Temple and Lehmann bounds for a power-law potential in the s wave

In the continuum in three dimensions, H = −∇² + V(r) (ħ = 1, mass ½), with V(r) = √r. Bound the lowest level E with ℓ = 0, using N-term polynomials in r times r e^(−0.6r) or in r² times r e^(−0.125r²) as reduced radial functions. Errors are relative to the kinetic energy.

Bounds are rounded outwards (lower ones down, upper ones up), and Temple's parameter ρ is rounded down. Errors and the gap come from the printed numbers.

Temple's bound, E ≥ ⟨H⟩ − σ²/(ρ − ⟨H⟩) with σ² = ⟨H²⟩ − ⟨H⟩², follows from (H − E)(H − ρ) ≥ 0. It needs a ρ above ⟨H⟩ and no higher than the rest of this sector's spectrum. Interval arithmetic shows V ≥ 2.8593 − 0.00517891/sinh²(0.23r) − 1.87850016 sech²(0.23r). That Pöschl–Teller potential, a constant plus α²s(s − 1)/sinh²(αr) − α²b(b + 1) sech²(αr) with α = 0.23, s = 0.89 and b = 5.48, adds −α²(b − s − 2n)² to that constant for n nodes. It therefore has its second level at 2.8593 − (0.23·2.59)² ≈ 2.5044, so take ρ = 2.5. For reference, node counting gives 1.83339360 < E < 1.83339361, with a kinetic energy near 0.367. The tables give the N-term Ritz upper bound, that state's variance and Temple bound, and Lehmann's lower bound. Brackets give errors from the middle of the node count's interval.

For u = r e^(−0.6r), Hu/u = 1.2/r − 0.36 + √r. ⟨1/r⟩ = 3/5 = 0.6 and ⟨√r⟩ = 5√30 √π/32 ≈ 1.516895, so ⟨H⟩ ≈ 1.876895. The square is 1.44/r² − 0.864/r + 2.4/√r + 0.1296 − 0.72√r + r, so ⟨H²⟩ ≈ 1.0368 − 0.5184 + 1.7475 + 0.1296 − 1.0922 + 2.5000 ≈ 3.8033 and σ² ≈ 0.2806. Temple subtracts 0.2806/0.6231 ≈ 0.4503.
With u normalized and ru added, the matrices of 1, H and H² are S ≈ [[1, 2.5], [2.5, 8.33333]], H ≈ [[1.8769, 4.72428], [4.72428, 17.591]] and G ≈ [[3.8033, 8.61246], [8.61246, 39.0256]]. From the unrounded entries, Ritz's equation is λ² − 4.61301λ + 5.13492 ≈ 0. Lehmann's bound, the best Temple bound in the span, is the root below ρ of det(G − ρH − λ(H − ρS)), here λ² − 12.3283λ + 18.9461 ≈ 0.
N | Ritz | its σ² | its Temple bound | Lehmann
1 | 1.877 (12%) | 0.2806 | 1.426 (111%) | 1.426 (111%)
2 | 1.877 (12%) | 0.3185 | 1.365 (128%) | 1.799 (9.4%)
3 | 1.8458 (3.4%) | 0.0536 | 1.763 (19%) | 1.8293 (1.1%)
4 | 1.83447 (0.29%) | 0.00299 | 1.8299 (0.95%) | 1.8319 (0.41%)
6 | 1.83367 (0.075%) | 0.00479 | 1.8264 (1.9%) | 1.83255 (0.23%)
8 | 1.8334026 (0.0025%) | 0.0000328 | 1.833353 (0.011%) | 1.833357 (0.010%)
At N = 8 (60 ms), the Ritz state's innermost 1% of probability carries 17% of σ², and its outermost 1% carries 58%. The node count's ρ = 2.55 would take Lehmann's bound to 1.833375 (0.0051%).

For u = r e^(−0.125r²), Hu/u = 0.75 + √r − 0.0625r². ⟨√r⟩ ≈ 1.466612 and ⟨r²⟩ = 6, so ⟨H⟩ ≈ 1.841612. The square is 0.5625 + 1.5√r + r − 0.09375r² − 0.125r^(5/2) + 0.00390625r⁴, so ⟨H²⟩ ≈ 0.5625000 + 2.1999174 + 2.2567583 − 0.5625000 − 1.2832852 + 0.2343750 ≈ 3.407766 and σ² ≈ 0.01623. Temple subtracts 0.01623/0.6584 ≈ 0.02465.
Adding r²u gives S ≈ [[1, 6], [6, 60]], H ≈ [[1.84161, 11.0163], [11.0163, 129.429]] and G ≈ [[3.40777, 20.3352], [20.3352, 291.026]]. From the unrounded entries, Ritz's equation is λ² − 4.488767λ + 4.874986 ≈ 0. Lehmann's is λ² − 4.888510λ + 5.581340 ≈ 0.
N | Ritz | its σ² | its Temple bound | Lehmann
1 | 1.84162 (2.2%) | 0.01623 | 1.816 (4.7%) | 1.816 (4.7%)
2 | 1.8416 (2.2%) | 0.0163 | 1.816 (4.7%) | 1.817 (4.5%)
3 | 1.83446 (0.29%) | 0.00477 | 1.8272 (1.7%) | 1.8282 (1.4%)
4 | 1.834201 (0.22%) | 0.003864 | 1.8283 (1.4%) | 1.8287 (1.3%)
6 | 1.83361 (0.059%) | 0.00165 | 1.8311 (0.62%) | 1.8312 (0.60%)
8 | 1.833478 (0.023%) | 0.000908 | 1.8321 (0.35%) | 1.8321 (0.35%)
At N = 8 (80 ms), the Ritz state's innermost 1% of probability carries 47% of σ², and its outermost 1% carries 6%.

With ρ = 2.5, the tables give at best 1.833357 ≤ E ≤ 1.8334026, a gap of 0.012%.